When does the tail 1/r⁴ + 4/r¹² outside a hard core first bind in four dimensions, ℓ = 0? Pointwise and averaged bounds

Take H = −∇² − g v(r) (ħ = 1, mass ½) in the continuum in four dimensions, with v(r) = 1/r⁴ + 4/r¹² outside a hard core at r = 1, where the wavefunction vanishes. Bound states with ℓ = 0 appear at g = g₁, g₂, …. Write the radial function at zero energy as f/r², and bound g₁ by iterating from f₀ = 1. Compare the start 1 − 1/r², and the case of ℓ = 1.

Bounds are rounded outwards (lower ones down, upper ones up), and Temple's parameter ρ is rounded down. Errors and gaps come from the printed numbers.

Let h = Gf be the bounded solution of −h″ + h′/r = v f with h(1) = 0. G has a positive kernel and eigenvalues 1/gⱼ, so g₁ lies between the extremes of f/Gf for any positive f (Collatz–Wielandt). Put fₙ₊₁ = Gfₙ.

v f₀ = 1/r⁴ + 4/r¹²
f₁ = 19/120 − 1/(8r²) − 1/(30r¹⁰)
f₀/f₁ has its minimum 1/(19/120) = 120/19 ≈ 6.3158 at r = ∞, and diverges at r = 1. Indeed f₀ − (120/19)f₁ = z²(15 + 4z⁸)/19 ≥ 0, with z = 1/r.
v f₁ = 19/(120r⁴) − 1/(8r⁶) + 19/(30r¹²) − 8/(15r¹⁴) − 2/(15r²²)
f₂ = 9083/554400 − 19/(960r²) + 1/(192r⁴) − 19/(3600r¹⁰) + 1/(315r¹²) + 1/(3300r²⁰)
f₁/f₂ has its minimum (19/120)/(9083/554400) = 87780/9083 ≈ 9.6642 at r = ∞, and has its maximum, from the slopes, (7/12)/(607/22176) = 12936/607 ≈ 21.311 at r = 1. Indeed f₁ − (87780/9083)f₂ = z²(1 − z²)(144465 + 34740z² + 34740z⁴ + 34740z⁶ + 73264z⁸ + 6384z¹⁰ + 6384z¹² + 6384z¹⁴ + 6384z¹⁶)/2179920 ≥ 0, with z = 1/r. Then f₃ and f₄ are found in the same way, but not written out.

G is symmetric, so aᵢ₊ⱼ = ∫₁^∞ v fᵢ fⱼ dr/r depends only on i + j, and each aₖ/aₖ₊₁ is a Rayleigh quotient above g₁.
a₀ = 1/4 + 1/3 = 7/12 ≈ 0.5833333
a₁ = 19/480 − 1/48 + 19/360 − 4/105 − 1/165 = 607/22176 ≈ 0.02737193, a₀/a₁ = 12936/607 ≈ 21.31137
a₂ = 709/354816 ≈ 0.001998219, a₁/a₂ = 9712/709 ≈ 13.69817
a₃ ≈ 0.00015814176, a₂/a₃ ≈ 12.63562
a₄ ≈ 0.000012793077, a₃/a₄ ≈ 12.36151

Temple's inequality needs a number ρ ≤ g₂. Here Tr G = ∫₁^∞ r v (1 − 1/r²) dr/2 = 19/120 ≈ 0.15833, so g₁ ≤ a₁/a₂ ≤ 13.7 gives g₂ ≥ 1/(19/120 − 1/13.7) ≥ 11.7, which is no use, being below g₁. Likewise Tr G² = 569/73920 ≈ 0.0076975 gives g₂ ≥ 20.5. With ρ = 20.5, g₁ ≥ (ρaₖ₊₁ − aₖ)/(ρaₖ₊₂ − aₖ₊₁) if the numerator is positive, and k = 2 gives about 0.00124369/0.000104116. The row for fₙ gives the extremes of fₙ₋₁/fₙ, and then Temple's lower and Rayleigh's upper bound from the unrounded moments up to a₂ₙ, each pair with its relative gap.

iterate | least ratio | greatest | gap/g₁ | Temple | Rayleigh | gap/g₁
f₁ | 6.3 | none | open | none | 13.7 | open
f₂ | 9.6 | 21.4 | 96% | 11.94 | 12.37 | 3.5%
f₃ | 11.2 | 13.7 | 20% | 12.213 | 12.253 | 0.33%
f₄ | 11.86 | 12.64 | 6.4% | 12.2373 | 12.2416 | 0.035%

A validated node count gives 12.24017 < g₁ < 12.24018, and g₂ ≈ 36.80. Measured from the middle of that interval, the last step divided the least ratio's error by 2.7 and Rayleigh's by 9.0. Knowing g₂ ≥ 36.8 would raise Temple's bound at f₂ to 12.222, and cut its error from 2.5% to 0.15%.

Starting instead from f₀ = 1 − 1/r²:
v f₀ = 1/r⁴ − 1/r⁶ + 4/r¹² − 4/r¹⁴
f₁ = 13/140 − 1/(8r²) + 1/(24r⁴) − 1/(30r¹⁰) + 1/(42r¹²)
f₀/f₁ has its minimum 1/(13/140) = 140/13 ≈ 10.769 at r = ∞, and has its maximum, from the slopes, 2/(11/84) = 168/11 ≈ 15.273 at r = 1. Indeed f₀ − (140/13)f₁ = z²(1 − z²)(27 − 8z² − 8z⁴ − 8z⁶ + 20z⁸)/78 ≥ 0, with z = 1/r.
v f₁ = 13/(140r⁴) − 1/(8r⁶) + 1/(24r⁸) + 13/(35r¹²) − 8/(15r¹⁴) + 4/(21r¹⁶) − 2/(15r²²) + 2/(21r²⁴)
f₂ = 122869/15523200 − 13/(1120r²) + 1/(192r⁴) − 1/(1152r⁶) − 13/(4200r¹⁰) + 1/(315r¹²) − 1/(1176r¹⁴) + 1/(3300r²⁰) − 1/(5544r²²)
f₁/f₂ has its minimum (13/140)/(122869/15523200) = 1441440/122869 ≈ 11.732 at r = ∞, and has its maximum, from the slopes, (11/84)/(65/6336) = 5808/455 ≈ 12.765 at r = 1.
a₀ = 1/4 − 1/3 + 1/8 + 1/3 − 4/7 + 1/4 = 3/56 ≈ 0.05357143
a₁ = 32951/7567560 ≈ 0.004354244, a₀/a₁ = 405405/32951 ≈ 12.30327
a₂ ≈ 0.0003551358, a₁/a₂ ≈ 12.26078
So a₁/a₂ gives g₁ ≤ 12.261, an error of 0.17% instead of 12%, and f₁/f₂ lies between 11.73 and 12.77, a gap of 8.5% instead of 96%.

For ℓ = 1, the radial function is f/r³, −h″ + 3h′/r = v f with h(1) = 0, and aᵢ₊ⱼ = ∫₁^∞ v fᵢ fⱼ dr/r³. From f₀ = 1:
v f₀ = 1/r⁴ + 4/r¹²
f₁ = 47/420 − 1/(12r²) − 1/(35r¹⁰)
f₀/f₁ has its minimum 1/(47/420) = 420/47 ≈ 8.9362 at r = ∞, and diverges at r = 1. Indeed f₀ − (420/47)f₁ = z²(35 + 12z⁸)/47 ≥ 0, with z = 1/r.
v f₁ = 47/(420r⁴) − 1/(12r⁶) + 47/(105r¹²) − 38/(105r¹⁴) − 4/(35r²²)
f₂ = 3667/470400 − 47/(5040r²) + 1/(384r⁴) − 47/(14700r¹⁰) + 19/(10080r¹²) + 1/(4200r²⁰)
f₁/f₂ has its minimum (47/420)/(3667/470400) = 52640/3667 ≈ 14.355 at r = ∞, and has its maximum, from the slopes, (19/42)/(181/14112) = 6384/181 ≈ 35.271 at r = 1. Indeed f₁ − (52640/3667)f₂ = z²(1 − z²)(33355 + 8680z² + 8680z⁴ + 8680z⁶ + 20116z⁸ + 2256z¹⁰ + 2256z¹² + 2256z¹⁴ + 2256z¹⁶)/660060 ≥ 0, with z = 1/r.
a₀ = 1/6 + 2/7 = 19/42 ≈ 0.4523810
a₁ = 47/2520 − 1/96 + 47/1470 − 19/840 − 1/210 = 181/14112 ≈ 0.01282596, a₀/a₁ = 6384/181 ≈ 35.27072
a₂ ≈ 0.000567793764, a₁/a₂ = 25200630/1115609 ≈ 22.58912
a₃ ≈ 0.0000273805270, a₂/a₃ ≈ 20.73714
a₄ ≈ 1.35434693×10⁻⁶, a₃/a₄ ≈ 20.21677
Tr G² = 433/141120 ≈ 0.0030683 and g₁ ≤ a₁/a₂ ≤ 22.59 allow ρ = 30. Temple's quotient at f₂ is about 0.000253622/0.0000132499, so the moments give 19.14 ≤ g₁ ≤ 20.22, while f₁/f₂ lies between 14.3 and 35.3. These gaps are 5.4% and 105% of the node count's g₁ ≈ 19.94.